An angle-dependent inverse-square term in three dimensions

(a) In polar coordinates in three dimensions, let K = −∇² + r² + V(θ)/r² with V = −2 cos θ − 2 cos²θ (ħ²/2m = 1). Decide whether K is bounded below on states with L_z = 2, and if so enclose its lowest energy E₀ there.
(b) As in (a), with V = −2 cos θ − 4 cos²θ.
(c) As in (a), with V = −2 cos θ − 10 cos²θ.

Bounds are rounded outwards (lower ones down, upper ones up). Gaps and percentages come from the rounded numbers as printed.

(a) Let Λ be the lowest level with L_z = 2 of the angular operator H = L² + V. The radial problem has Λ/r², so by Hardy's inequality K is bounded below in this sector if Λ > −1/4, and not if Λ < −1/4. Writing ψ = f(θ) sin²θ e^(2iϕ) turns H into −Δ + V on f, where Δf = f″ + 5f′ cot θ, with weight sin⁵θ, and V gains the constant 6. With c = cos θ ∈ [−1, 1] and the constant 6 included, V = −2c² − 2c + 6.

For real W(θ), integrating ‖f′ + Wf‖² by parts gives H = A†A + U, with A = d/dθ + W and U = V + div W − W², where div W = W′ + 5W cot θ. As A†A ≥ 0, Λ ≥ inf U, and a number lies under U if the difference can be written with no negative term. With W = ac sin θ, U = a²c⁴ + (−a² + 7a − 2)c² − 2c + 6 − a, and inf U is largest near a = 0.675. For W = (c/2) sin θ,
  div W = 7c²/2 − 1/2 and W² = c²/4 − c⁴/4
  U = c⁴/4 + 5c²/4 − 2c + 11/2
  U − 19/4 = c⁴/4 + 5c²/4 − 2c + 3/4 = (1/4)(c² − 1/2)² + (3/2)(c − 2/3)² + 1/48 ≥ 0
so Λ ≥ 19/4 = 4.75.

Take f = 1 + c/2, so that f′ = −(1/2) sin θ. Averaging over the normalized measure, ⟨cⁿ⁺²⟩/⟨cⁿ⟩ = (n + 1)/(n + 7) and odd moments vanish, so ⟨c²⟩ = 1/7 and ⟨c⁴⟩ = 1/21. Then
  norm = ⟨c²/4 + c + 1⟩ = 1/28 + 1 = 29/28
  kinetic = ⟨−c²/4 + 1/4⟩ = −1/28 + 1/4 = 3/14
  potential = ⟨−c⁴/2 − 5c³/2 − 5c²/2 + 4c + 6⟩ = −1/42 − 5/14 + 6 = 118/21
and Λ ≤ (3/14 + 118/21)/(29/28) = 490/87 < 5.633.

So K is bounded below in this sector. Its Friedrichs extension has E₀ = 2(1 + √(Λ + 1/4)), which increases with Λ: E₀ ≥ 2(1 + √5) = 2 + 2√5 > 6.472 and E₀ ≤ 2(1 + √(2047/348)) = 2 + √178089/87 < 6.851.

So 6.472 ≤ E₀ ≤ 6.851, a gap of 5.5% of E₀ itself. Numerically (uncertified) E₀ ≈ 6.8372. On the same scale the lower bound misses it by 5.3%, and the upper by 0.20%.

(b) With c = cos θ ∈ [−1, 1] and the constant 6 included, V = −4c² − 2c + 6.

With W = (bc + a) sin θ, U = b²c⁴ + 2abc³ + (a² − b² + 7b − 4)c² + (−2ab + 6a − 2)c − a² − b + 6, and inf U is largest near a = 0.389 and b = 0.593. For W = (3c/5 + 39/100) sin θ,
  div W = 21c²/5 + 117c/50 − 3/5 and W² = −9c⁴/25 − 117c³/250 + 2079c²/10000 + 117c/250 + 1521/10000
  U = 9c⁴/25 + 117c³/250 − 79c²/10000 − 16c/125 + 52479/10000
  U − 261/50 = (9/25)(c² + 13c/20 − 1/4)² + (1/50)(c − 11/40)² + 311/80000 ≥ 0
so Λ ≥ 261/50 = 5.22.

Take f = 1 + 3c/8 + 3c²/8, so that f′ = (−3c/4 − 3/8) sin θ. Averaging over the normalized measure, ⟨cⁿ⁺²⟩/⟨cⁿ⟩ = (n + 1)/(n + 7) and odd moments vanish, so ⟨c²⟩ = 1/7, ⟨c⁴⟩ = 1/21 and ⟨c⁶⟩ = 5/231. Then
  norm = ⟨9c⁴/64 + 9c³/32 + 57c²/64 + 3c/4 + 1⟩ = 3/448 + 57/448 + 1 = 127/112
  kinetic = ⟨−9c⁴/16 − 9c³/16 + 27c²/64 + 9c/16 + 9/64⟩ = −3/112 + 27/448 + 9/64 = 39/224
  potential = ⟨−9c⁶/16 − 45c⁵/32 − 105c⁴/32 − 99c³/32 − 5c²/32 + 5c/2 + 6⟩ = −15/1232 − 5/32 − 5/224 + 6 = 7157/1232
and Λ ≤ (39/224 + 7157/1232)/(127/112) = 14743/2794 < 5.2767.

So K is bounded below in this sector. Its Friedrichs extension has E₀ = 2(1 + √(Λ + 1/4)), which increases with Λ: E₀ ≥ 2(1 + √(547/100)) = 2 + √547/5 > 6.6776 and E₀ ≤ 2(1 + √(30883/5588)) < 6.7018.

So 6.6776 ≤ E₀ ≤ 6.7018, a gap of 0.36% of E₀ itself. Numerically (uncertified) E₀ ≈ 6.70063. On the same scale the lower bound misses it by 0.34%, and the upper by 0.017%.

(c) With c = cos θ ∈ [−1, 1] and the constant 6 included, V = −10c² − 2c + 6.

With W = (kc² + bc + a) sin θ, U = k²c⁶ + 2bkc⁵ + (2ak + b² − k²)c⁴ + (2ab − 2bk + 8k)c³ + (a² − 2ak − b² + 7b − 10)c² + (−2ab + 6a − 2k − 2)c − a² − b + 6, and inf U is largest near a = 0.483, b = 1.62 and k = −0.373. For W = (−2c²/5 + 5c/3 + 7/15) sin θ,
  div W = −16c³/5 + 35c²/3 + 18c/5 − 5/3 and W² = −4c⁶/25 + 4c⁵/3 − 101c⁴/45 − 26c³/9 + 164c²/75 + 14c/9 + 49/225
  U = 4c⁶/25 − 4c⁵/3 + 101c⁴/45 − 14c³/45 − 13c²/25 + 2c/45 + 926/225
  U − 61/15 = (c − 1/2)²[(c + 1/3)²[(1 − c)(28/25 − 4c/25) + 68/225] + (4/9)(c + 7/30)²] + (4/75)(c − 1/4)² ≥ 0
so Λ ≥ 61/15 > 4.066.

Take f = 1 + c/2 + c², so that f′ = (−2c − 1/2) sin θ. Averaging over the normalized measure, ⟨cⁿ⁺²⟩/⟨cⁿ⟩ = (n + 1)/(n + 7) and odd moments vanish, so ⟨c²⟩ = 1/7, ⟨c⁴⟩ = 1/21 and ⟨c⁶⟩ = 5/231. Then
  norm = ⟨c⁴ + c³ + 9c²/4 + c + 1⟩ = 1/21 + 9/28 + 1 = 115/84
  kinetic = ⟨−4c⁴ − 2c³ + 15c²/4 + 2c + 1/4⟩ = −4/21 + 15/28 + 1/4 = 25/42
  potential = ⟨−10c⁶ − 12c⁵ − 37c⁴/2 − 17c³/2 + 3c²/2 + 4c + 6⟩ = −50/231 − 37/42 + 3/14 + 6 = 394/77
and Λ ≤ (25/42 + 394/77)/(115/84) = 5278/1265 < 4.173.

So K is bounded below in this sector. Its Friedrichs extension has E₀ = 2(1 + √(Λ + 1/4)), which increases with Λ: E₀ ≥ 2(1 + √(259/60)) = 2 + √3885/15 > 6.155 and E₀ ≤ 2(1 + √(22377/5060)) < 6.206.

So 6.155 ≤ E₀ ≤ 6.206, a gap of 0.82% of E₀ itself. Numerically (uncertified) E₀ ≈ 6.1952. On the same scale the lower bound misses it by 0.65%, and the upper by 0.17%.